The order of the levels of a Coulomb, logarithmic and linear potential for bottom–charm mesons

In the continuum in three dimensions, H = −0.4∇² + V(r), in GeV and GeV⁻¹, for a reduced mass of 1.25, with V(r) = −0.25/r + 0.4 ln r + 0.1r. A level's label starts with its number of radial nodes plus one. In what order do the lowest levels come, and how short a proof does each step have?

Bounds are rounded outwards (lower ones down, upper ones up), and each staircase's heights away from the curve that it bounds, sometimes with an extra margin. Gaps between levels come from the printed numbers.

At a fixed energy ε, w = √r times the radial function obeys w″ = Qw in the variable ln r, with Q = (ℓ + ½)² + 2.5r²(V − ε). By Sturm's theorem its zeros count the sector's levels below ε, and raising Q can only remove zeros. So a staircase above Q can prove that one level is below ε, and a staircase below Q that the next is above. The table lists consecutive levels from a validated integration, with the running number of states, not counting spin. It then gives the uncertified kinetic energy, the gap to the next level, between the middles of their intervals and relative to the lower one's kinetic energy, a separating ε, and the fewest steps found for the two staircases, with at most 60 each and round radii.

level | E between | states | ⟨T⟩ | gap | ε | steps
1s | 0.3735 and 0.3736 | 1 | 0.392 | 117% | 0.7 | 5 + 3
1p | 0.8327 and 0.8328 | 4 | 0.382 | 41% | 0.91 | 10 + 15
2s | 0.9906 and 0.9907 | 5 | 0.419 | 31% | 1.08 | 17 + 9
1d | 1.1222 and 1.1223 | 10 | 0.409 | 32% | 1.16 | 15 + 9
2p | 1.2530 and 1.2531 | 13 | 0.441 | 22% | 1.32 | 17 + 11
1f | 1.3484 and 1.3485 | 20 | 0.441 | 6.8% | – | none found
3s | 1.3784 and 1.3785 | 21 | 0.475 | 18% | 1.42 | 46 + 18
2d | 1.4626 and 1.4627 | 26 | 0.471 | 16% | 1.5 | 25 + 6
1g | 1.5401 and 1.5402 | 35 | 0.474 | – | – | –

Two of these pairs of staircases are written out below. On a step of height ±k², let a be k times its length in ln r. Then y = w′/w becomes k(y + k tanh a)/(k + y tanh a) for +k², and k(y − k tan a)/(k + y tan a) for −k². A finite first step starts w at y = k, and the last step adds a zero if it's entered with y < −k. A wall is an infinitely high step, which starts w at zero or ends the count. Each row gives the radius where a step ends, its height (proved in interval arithmetic), a, the new y and the zeros so far. The proof itself uses unrounded a and y.

For 1p < 0.91, Q = 0.025(90 − 25r − 91r² + 10r³) + r² ln r, and a staircase above Q must give at least one zero:
r | height | a | y | zeros
0.65 | 2.26 | – | 1.503 | 0
0.99 | 0.77 | 0.3692 | 1.130 | 0
1.3 | −0.36 | 0.1634 | 0.7865 | 0
1.6 | −1.41 | 0.2466 | 0.4180 | 0
1.95 | −2.34 | 0.3026 | −0.05494 | 0
3.1 | −3.22 | 0.8319 | −2.095 | 0
3.7 | −0.63 | 0.1404 | −3.520 | 0
4.4 | 5.44 | 0.4041 | −6.234 | 0
5.8 | 30.01 | 1.513 | 38.54 | 1
∞ | wall | – | – | 1

For 2s > 0.91, Q = 0.025(10 − 25r − 91r² + 10r³) + r² ln r, and a staircase below Q must give at most one zero:
r | height | a | y | zeros
0.094 | 0.15 | – | 0.3873 | 0
0.19 | −0.01 | 0.07037 | 0.2987 | 0
0.285 | −0.21 | 0.1858 | 0.1894 | 0
0.39 | −0.47 | 0.2150 | 0.03737 | 0
0.51 | −0.81 | 0.2414 | −0.1824 | 0
0.63 | −1.17 | 0.2286 | −0.4517 | 0
0.78 | −1.66 | 0.2752 | −0.9051 | 0
0.97 | −2.3 | 0.3306 | −1.793 | 0
1.25 | −3.25 | 0.4572 | −5.246 | 0
3.3 | −5.91 | 2.360 | −0.9020 | 1
3.7 | −4.61 | 0.2456 | −1.610 | 1
4.2 | −2.64 | 0.2059 | −2.458 | 1
4.8 | 1.33 | 0.1540 | −3.384 | 1
5.6 | 8.62 | 0.4526 | −4.184 | 1
∞ | 23.33 | – | k ≈ 4.830 | 1

For 1d < 1.16, Q = 6.25 − 0.625r − 2.9r² + 0.25r³ + r² ln r, and a staircase above Q must give at least one zero:
r | height | a | y | zeros
1.05 | 6.26 | – | 2.502 | 0
1.45 | 2.74 | 0.5343 | 1.904 | 0
1.75 | 0.8 | 0.1682 | 1.516 | 0
2.05 | −0.67 | 0.1295 | 1.135 | 0
2.3 | −2.04 | 0.1644 | 0.7937 | 0
2.6 | −3.08 | 0.2152 | 0.3733 | 0
2.95 | −4.12 | 0.2563 | −0.1514 | 0
3.8 | −4.99 | 0.5656 | −1.640 | 0
4.2 | −3.69 | 0.1923 | −2.415 | 0
4.6 | −1.36 | 0.1061 | −3.258 | 0
5 | 2.12 | 0.1214 | −4.224 | 0
5.5 | 8.26 | 0.2739 | −5.692 | 0
6.2 | 20.62 | 0.5440 | −9.093 | 0
7.8 | 68.56 | 1.901 | 23.40 | 1
∞ | wall | – | – | 1

For 2p > 1.16, Q = 2.25 − 0.625r − 2.9r² + 0.25r³ + r² ln r, and a staircase below Q must give at most one zero:
r | height | a | y | zeros
0.6 | 0.7 | – | 0.8367 | 0
0.89 | −0.52 | 0.2843 | 0.4674 | 0
1.2 | −1.99 | 0.4216 | −0.1439 | 0
1.5 | −3.46 | 0.4151 | −0.9975 | 0
1.9 | −5.38 | 0.5483 | −3.274 | 0
4.6 | −9.43 | 2.715 | −1.266 | 1
5.3 | −5.37 | 0.3283 | −2.525 | 1
6.3 | 1.54 | 0.2145 | −3.970 | 1
∞ | 18.77 | – | k ≈ 4.332 | 1